Slicing a valley into transverse oscillators

(a) A particle in two dimensions has H = −∇² + V with V = x⁴ − 2x³ + (4x² + 3)²y² (ħ²/2m = 1). E₀ is its lowest energy. Bound E₀ from below by solving for y at fixed x, and from above by a trial state.
(b) As in (a), with V = x⁴ − 3x³ + (4x² + 3)²y².
(c) As in (a), with V = x⁴ − 4x³ + (4x² + 3)²y².

Bounds are rounded outwards (lower ones down, upper ones up). Gaps and percentages come from the rounded numbers as printed.

(a) At fixed x the y oscillator has energy at least 4x² + 3. So E₀ is at least the lowest level of a particle on the line, for which now V = x⁴ − 2x³ + 4x² + 3. For real W(x), integrating ‖ψ′ + Wψ‖² by parts gives H = A†A + U, with A = d/dx + W and U = V + W′ − W². As A†A ≥ 0, E₀ ≥ inf U, and a number lies under U if the difference can be written with no negative term.

With W = ax, U = x⁴ − 2x³ + (4 − a²)x² + a + 3, and inf U is largest near a = 1.73. For W = 7x/4,
  W′ = 7/4 and W² = 49x²/16
  U = x⁴ − 2x³ + 15x²/16 + 19/4
  U − 14/3 = x⁴ − 2x³ + 15x²/16 + 1/12 = (x² − x − 1/16)² + (1/16)(x − 1)² + 13/768 ≥ 0
so E₀ ≥ 14/3 > 4.66.

With W = kx² + bx + a, U = (1 − k²)x⁴ − (2bk + 2)x³ + (−2ak − b² + 4)x² + (2k − 2ab)x − a² + b + 3, and inf U is largest near a = −0.207, b = 2.04 and k = −0.361. For W = −5x²/16 + 2x − 3/16,
  W′ = 2 − 5x/8 and W² = 25x⁴/256 − 5x³/4 + 527x²/128 − 3x/4 + 9/256
  U = 231x⁴/256 − 3x³/4 − 15x²/128 + x/8 + 1271/256
  U − 79/16 = (231/256)(x² − 32x/77 − 1/6)² + 547x²/19712 + 7/3072 ≥ 0
so E₀ ≥ 79/16 > 4.93.

Upper bound, in the plane. Under ψ², let x and y be independent Gaussians with variances α and β, and means x₀ and 0. The Gaussian has ⟨H⟩ = 1/(4α) + 1/(4β) + x₀⁴ − 2x₀³ + 6x₀²α − 6x₀α + 3α² + β(16x₀⁴ + 96x₀²α + 24x₀² + 48α² + 24α + 9), and α = 3/16, β = 1/8 and x₀ = 3/32 give E₀ ≤ 4/3 + 2 + 8721/1048576 + 1019601/524288 < 5.29.

So 4.93 ≤ E₀ ≤ 5.29, a gap of 5.3% of the zero-point energy (6.80). Numerically (uncertified) E₀ ≈ 5.115. On the same scale the lower bounds 4.66 and 4.93 miss it by 6.7% and 2.7%, and the upper by 2.6%. The problem on the line has its level near 5.060, so slicing causes 30% of the best lower bound's miss.

(b) At fixed x the y oscillator has energy at least 4x² + 3. So E₀ is at least the lowest level of a particle on the line, for which now V = x⁴ − 3x³ + 4x² + 3.

With W = ax, U = x⁴ − 3x³ + (4 − a²)x² + a + 3, and inf U is largest near a = 1.32. For W = 4x/3,
  W′ = 4/3 and W² = 16x²/9
  U = x⁴ − 3x³ + 20x²/9 + 13/3
  U − 17/4 = x⁴ − 3x³ + 20x²/9 + 1/12 = (x² − 3x/2 − 1/30)² + (7/180)(x − 9/7)² + 113/6300 ≥ 0
so E₀ ≥ 17/4 = 4.25.

With W = kx² + bx + a, U = (1 − k²)x⁴ − (2bk + 3)x³ + (−2ak − b² + 4)x² + (2k − 2ab)x − a² + b + 3, and inf U is largest near a = −0.346, b = 1.91 and k = −0.570. For W = −x²/2 + 23x/12 − 1/3,
  W′ = 23/12 − x and W² = x⁴/4 − 23x³/12 + 577x²/144 − 23x/18 + 1/9
  U = 3x⁴/4 − 13x³/12 − x²/144 + 5x/18 + 173/36
  U − 341/72 = 3x⁴/4 − 13x³/12 − x²/144 + 5x/18 + 5/72 = (x − 1)²[(5/8)(x + 1/3)² + x²/8] + x²/144 ≥ 0
so E₀ ≥ 341/72 > 4.73.

Upper bound, in the plane. The Gaussian has ⟨H⟩ = 1/(4α) + 1/(4β) + x₀⁴ − 3x₀³ + 6x₀²α − 9x₀α + 3α² + β(16x₀⁴ + 96x₀²α + 24x₀² + 48α² + 24α + 9), and α = 1/4, β = 1/8 and x₀ = 1/6 give E₀ ≤ 1 + 2 − 103/648 + 1567/648 = 142/27 < 5.26.

So 4.73 ≤ E₀ ≤ 5.26, a gap of 3.9% of the zero-point energy (13.5). Numerically (uncertified) E₀ ≈ 4.952. On the same scale the lower bounds 4.25 and 4.73 miss it by 5.2% and 1.6%, and the upper by 2.3%. The problem on the line has its level near 4.889, so slicing causes 28% of the best lower bound's miss.

(c) At fixed x the y oscillator has energy at least 4x² + 3. So E₀ is at least the lowest level of a particle on the line, for which now V = x⁴ − 4x³ + 4x² + 3.

With W = ax, U = x⁴ − 4x³ + (4 − a²)x² + a + 3, and inf U is largest near a = 0.124. For W = x/4,
  W′ = 1/4 and W² = x²/16
  U = x⁴ − 4x³ + 63x²/16 + 13/4
  U − 119/40 = x⁴ − 4x³ + 63x²/16 + 11/40 = (x² − 2x − 1/12)² + (5/48)(x − 8/5)² + 1/720 ≥ 0
so E₀ ≥ 119/40 > 2.97.

Upper bound, in the plane. The Gaussian has ⟨H⟩ = 1/(4α) + 1/(4β) + x₀⁴ − 4x₀³ + 6x₀²α − 12x₀α + 3α² + β(16x₀⁴ + 96x₀²α + 24x₀² + 48α² + 24α + 9), and α = 1/4, β = 1/8 and x₀ = 1/4 give E₀ ≤ 1 + 2 − 135/256 + 337/128 = 1307/256 < 5.11.

So 2.97 ≤ E₀ ≤ 5.11, a gap of 6.9% of the zero-point energy (31.2). Numerically (uncertified) E₀ ≈ 4.233. On the same scale the lower bound misses it by 4.0%, and the upper by 2.8%. The problem on the line has its level near 4.138, so slicing causes 7.5% of the best lower bound's miss.